A ladder of bounds on the lowest ¹A₁, ³A₁ and ³B₂ levels of two electrons on charges 3/2, 1/2 and 1/2 (equilateral triangle, R = 3 bohr)

Two electrons move in the continuum around fixed point charges: X(1), X(2) and X(3) form an equilateral triangle of side R, where R = 3. In atomic units Ĥ = h₁ + h₂ + 1/r₁₂, with h = −∇²/2 − (3/2)/r_X(1) − (1/2)/r_X(2) − (1/2)/r_X(3). Energies omit the Coulomb energy among the centres, (1/4)/3 + 2·(3/4)/3 ≈ 0.583. The point group is C2v, with X(1) at (0, 0, 1.04), X(2) at (0, 1.50, −1.56) and X(3) at (0, −1.50, −1.56). In each of the sectors ¹A₁ (totally symmetric), ³A₁ and ³B₂ (transforming like y), the levels are E₀ ≤ E₁ ≤ …, with each multiplet counted once. Enclose E₀.

Bounds are rounded outwards (lower ones and ρ down, upper ones up). Percentage gaps come from the printed numbers.

The simplest bound unites the centres. With the hydrogen-like g_A = −∇²/2 − 2.5/r_A, h = (3/5)g_X(1) + (1/5)g_X(2) + (1/5)g_X(3), so dropping the repulsion and filling each g's shells gives at least −6.25 for singlets (1s²) and −3.90625 for triplets (1s 2s). The states of h below −0.145 are counted by the eigenvalues above 1 of its Birman–Schwinger kernel. Expanding that in 1518 Sturmians, with a bound on the rest, shows that eigenvalue number 31 is at most 0.961, so there are only 30: 13×a₁ + 7×b₂ + 7×b₁ + 3×a₂. Gaussian orbitals |i⟩ approximate those, and 5×a₁ + 2×b₂ + 2×b₁ + a₂ more allow for correlation. Bounds on their residuals prove h ≥ Σ eᵢ|i⟩⟨i| − 0.145(1 − P), where P projects on all 40. These are the main ones used below, with their radius about the centre of charge, their mean inverse distance from each kind of centre (which shows where they sit) and their e:

orbital | √⟨r²⟩ | ⟨1/r_X(1)⟩ | ⟨1/r_X(2)⟩ | e
1a₁ | 1.50 | 1.49 | 0.34 | −1.4638
2a₁ | 2.54 | 0.45 | 0.55 | −0.7581
1b₂ | 2.91 | 0.40 | 0.44 | −0.6255
3a₁ | 4.0 | 0.42 | 0.22 | −0.4903
2b₂ | 4.1 | 0.32 | 0.33 | −0.3860
4a₁ | 4.5 | 0.30 | 0.30 | −0.3708
5a₁ | 5.6 | 0.24 | 0.24 | −0.3283
3b₂ | 6.4 | 0.21 | 0.21 | −0.2951
4b₂ | 8.4 | 0.17 | 0.17 | −0.2081

¹A₁ has 18·19/2 (a₁⊗a₁) + 9·10/2 (b₂⊗b₂) + 9·10/2 (b₁⊗b₁) + 4·5/2 (a₂⊗a₂) = 271 configurations. ³A₁ has 18·17/2 (a₁⊗a₁) + 9·8/2 (b₂⊗b₂) + 9·8/2 (b₁⊗b₁) + 4·3/2 (a₂⊗a₂) = 231 configurations. ³B₂ has 18·9 (a₁⊗b₂) + 9·4 (b₁⊗a₂) = 198 configurations. Without repulsion a configuration has its bare energy, the sum of its e. A state with an electron outside P is only known to lie above −1.4638 − 0.145 = −1.6088, a ceiling on every bound from these orbitals. Bazley's projection restores part of the repulsion: by Cauchy–Schwarz, 1/r₁₂ is at least the operator that is (Q r₁₂ Q)⁻¹ on a set Q of configurations and 0 elsewhere, so that replacement lowers every level.

Alone in Q, a configuration is lifted by 1/⟨r₁₂⟩, which is less than its true ⟨1/r₁₂⟩, while the others stay at their bare energies. The lowest few are:

sector | configuration | bare | ⟨r₁₂⟩ | bare + 1/⟨r₁₂⟩ | ⟨1/r₁₂⟩
¹A₁ | (1a₁)² | −1.4638 − 1.4638 = −2.9276 | 1.475 | −2.25 | 0.929
¹A₁ | 1a₁ 2a₁ | −1.4638 − 0.7581 = −2.2219 | 2.965 | −1.88 | 0.454
¹A₁ | 1a₁ 3a₁ | −1.4638 − 0.4903 = −1.9541 | 3.469 | −1.67 | 0.403
¹A₁ | 1a₁ 4a₁ | −1.4638 − 0.3708 = −1.8346 | 4.652 | −1.62 | 0.301
³A₁ | 1a₁ 2a₁ | −1.4638 − 0.7581 = −2.2219 | 3.189 | −1.91 | 0.361
³A₁ | 1a₁ 3a₁ | −1.4638 − 0.4903 = −1.9541 | 3.580 | −1.67 | 0.332
³A₁ | 1a₁ 4a₁ | −1.4638 − 0.3708 = −1.8346 | 4.708 | −1.62 | 0.267
³A₁ | 1a₁ 5a₁ | −1.4638 − 0.3283 = −1.7921 | 5.497 | −1.61 | 0.219
³B₂ | 1a₁ 1b₂ | −1.4638 − 0.6255 = −2.0893 | 3.208 | −1.78 | 0.365
³B₂ | 1a₁ 2b₂ | −1.4638 − 0.3860 = −1.8498 | 4.023 | −1.60 | 0.299
³B₂ | 1a₁ 3b₂ | −1.4638 − 0.2951 = −1.7589 | 6.193 | −1.60 | 0.200
³B₂ | 1a₁ 4b₂ | −1.4638 − 0.2081 = −1.6719 | 7.818 | −1.54 | 0.160

With Q made of all configurations of the lowest orbitals (23 s in all), each sector's first two levels are bounded as follows:

orbitals | size of Q in ¹A₁ | E₀ ≥ | E₁ ≥ | size of Q in ³A₁ | E₀ ≥ | E₁ ≥ | size of Q in ³B₂ | E₀ ≥ | E₁ ≥
1 | 1 | −2.2495 | −2.2219 | 0 | −2.2219 | −1.9541 | 0 | −2.0893 | −1.8498
2 | 3 | −2.2469 | −1.9541 | 1 | −1.9541 | −1.9083 | 0 | −2.0893 | −1.8498
3 | 4 | −2.2458 | −1.9541 | 1 | −1.9541 | −1.9083 | 2 | −1.8498 | −1.7774
4 | 5 | −2.2446 | −1.9541 | 1 | −1.9541 | −1.9083 | 2 | −1.8498 | −1.7774
6 | 10 | −2.2363 | −1.8551 | 4 | −1.9064 | −1.8346 | 6 | −1.7762 | −1.7589
9 | 21 | −2.2340 | −1.8516 | 12 | −1.9021 | −1.7857 | 10 | −1.7759 | −1.7589
13 | 34 | −2.2330 | −1.8513 | 21 | −1.9019 | −1.7142 | 21 | −1.7742 | −1.6719
30 | 153 | −2.2288 | −1.8491 | 123 | −1.9000 | −1.6756 | 112 | −1.7728 | ceiling
35 | 202 | −2.2209 | −1.8432 | 167 | −1.8971 | −1.6748 | 152 | −1.7714 | ceiling
40 | 271 | −2.1929 | −1.8337 | 231 | −1.8922 | −1.6714 | 198 | −1.7667 | ceiling

For a normalized ψ of K symmetrized correlated Gaussians, λ = ⟨Ĥ⟩ is an upper bound and r = (Ĥ − λ)ψ is the residual. If λ < ρ ≤ E₁, then (Ĥ − E₀)(Ĥ − ρ) ≥ 0, which gives Temple's E₀ ≥ λ − ‖r‖²/(ρ − λ). Even with half its kinetic energy, h is certified to stay above −2.8. So with T the electrons' kinetic energy and any s > 0, Ĥ + c ≥ (T + s)/2 for c = 5.6 + s/2. Dividing the product by Ĥ + c discounts the residual's short wavelengths, and gives the weighted bound E₀ ≥ λ − μ(ρ + c)/(ρ − λ) for a certified μ ≥ 2⟨r|(T + s)⁻¹|r⟩. Both norms are rounded up far enough to cover the rounding of λ.

¹A₁ has ρ = −1.834, s = 2 and c = 6.6:

K | λ | ‖r‖² | μ | Temple's bound | weighted bound | seconds
4 | −2.129 | 1.35 | 0.0399 | −6.71 | −2.774 | 0.3
8 | −2.151 | 0.761 | 0.0112 | −4.56 | −2.320 | 0.6
16 | −2.1563 | 0.378 | 0.00221 | −3.33 | −2.1890 | 1.4
32 | −2.15724 | 0.201 | 0.000279 | −2.780 | −2.16136 | 3.2
64 | −2.157357 | 0.0664 | 2.50×10⁻⁵ | −2.363 | −2.157726 | 7.8
128 | −2.1573670 | 0.0249 | 2.53×10⁻⁶ | −2.2344 | −2.1574043 | 23
256 | −2.15736780 | 0.0168 | 4.38×10⁻⁷ | −2.2094 | −2.15737426 | 81

In the last row ρ − λ = 0.32336780, so the weighted bound subtracts 4.38×10⁻⁷·4.766/0.32336780 ≤ 0.00000646.

³A₁ has ρ = −1.672, s = 2 and c = 6.6:

K | λ | ‖r‖² | μ | Temple's bound | weighted bound | seconds
4 | −1.868 | 1.10 | 0.0279 | −7.49 | −2.570 | 0.2
8 | −1.881 | 0.789 | 0.0125 | −5.66 | −2.176 | 0.5
16 | −1.8870 | 0.500 | 0.00282 | −4.22 | −1.9517 | 1.2
32 | −1.88823 | 0.166 | 0.000324 | −2.656 | −1.89562 | 2.5
64 | −1.888372 | 0.0627 | 3.54×10⁻⁵ | −2.179 | −1.889179 | 7.1
128 | −1.8883875 | 0.0269 | 4.06×10⁻⁶ | −2.013 | −1.8884800 | 22
256 | −1.8883889 | 0.0192 | 6.76×10⁻⁷ | −1.9772 | −1.8884043 | 84

In the last row ρ − λ = 0.2163889, so the weighted bound subtracts 6.76×10⁻⁷·4.928/0.2163889 ≤ 0.0000154.

³B₂ has ρ = −1.609, s = 2 and c = 6.6:

K | λ | ‖r‖² | μ | Temple's bound | weighted bound | seconds
4 | −1.743 | 1.03 | 0.0276 | −9.43 | −2.771 | 0.3
8 | −1.7571 | 0.675 | 0.0110 | −6.32 | −2.1279 | 0.6
16 | −1.7619 | 0.374 | 0.00230 | −4.21 | −1.8370 | 1.6
32 | −1.7629 | 0.152 | 0.000356 | −2.751 | −1.7745 | 3.1
64 | −1.76309 | 0.0844 | 4.74×10⁻⁵ | −2.311 | −1.76463 | 8.1
128 | −1.763112 | 0.0280 | 5.31×10⁻⁶ | −1.945 | −1.763284 | 23
256 | −1.7631144 | 0.0162 | 1.12×10⁻⁶ | −1.869 | −1.7631507 | 80

In the last row ρ − λ = 0.1541144, so the weighted bound subtracts 1.12×10⁻⁶·4.991/0.1541144 ≤ 0.0000363.

Here are the lower bounds together. In brackets is each one's gap to the best upper bound, relative to the ionization energy (the ion's ground energy, from a separate trial function, less this level's upper bound: −1.463 + 2.157 = 0.694 for ¹A₁, −1.463 + 1.888 = 0.425 for ³A₁, −1.463 + 1.763 = 0.300 for ³B₂).

method | ¹A₁ | ³A₁ | ³B₂
united centres | −6.25 (590%) | −3.907 (475%) | −3.907 (715%)
bare | −2.9276 (111%) | −2.2219 (78%) | −2.0893 (109%)
Bazley, one configuration | −2.2495 (13%) | −1.9541 (15%) | −1.8498 (29%)
Bazley, 40 orbitals | −2.1929 (5.1%) | −1.8922 (0.90%) | −1.7667 (1.2%)
Temple | −2.2094 (7.5%) | −1.9772 (21%) | −1.869 (35%)
weighted | −2.15737426 (0.00093%) | −1.8884043 (0.0036%) | −1.7631507 (0.012%)
E₀ ∈ | [−2.15737426, −2.15736780] | [−1.8884043, −1.8883889] | [−1.7631507, −1.7631144]

³A₁ − ¹A₁ is in [0.26896350, 0.26898536], and the first row whose bound on ³A₁ proves that order is "Bazley, one configuration". ³B₂ − ¹A₁ is in [0.39421710, 0.39425986], and the first row whose bound on ³B₂ proves that order is "bare". The lowest triplet is ³A₁, as the same methods give ³B₂ ≥ −1.7631507, ³B₁ ≥ −1.7031 and at least −1.6088 in every other sector. The last trial functions have these means, which are not bounds (Σ runs over the electrons, and equivalent centres are averaged):

state | kinetic energy | r₁₂ | 1/r₁₂ | Σ1/r_X(1) | Σ1/r_X(2)
¹A₁ | 1.445 | 2.18 | 0.612 | 2.320 | 0.734
³A₁ | 1.437 | 3.72 | 0.306 | 1.845 | 0.863
³B₂ | 1.359 | 4.02 | 0.287 | 1.770 | 0.755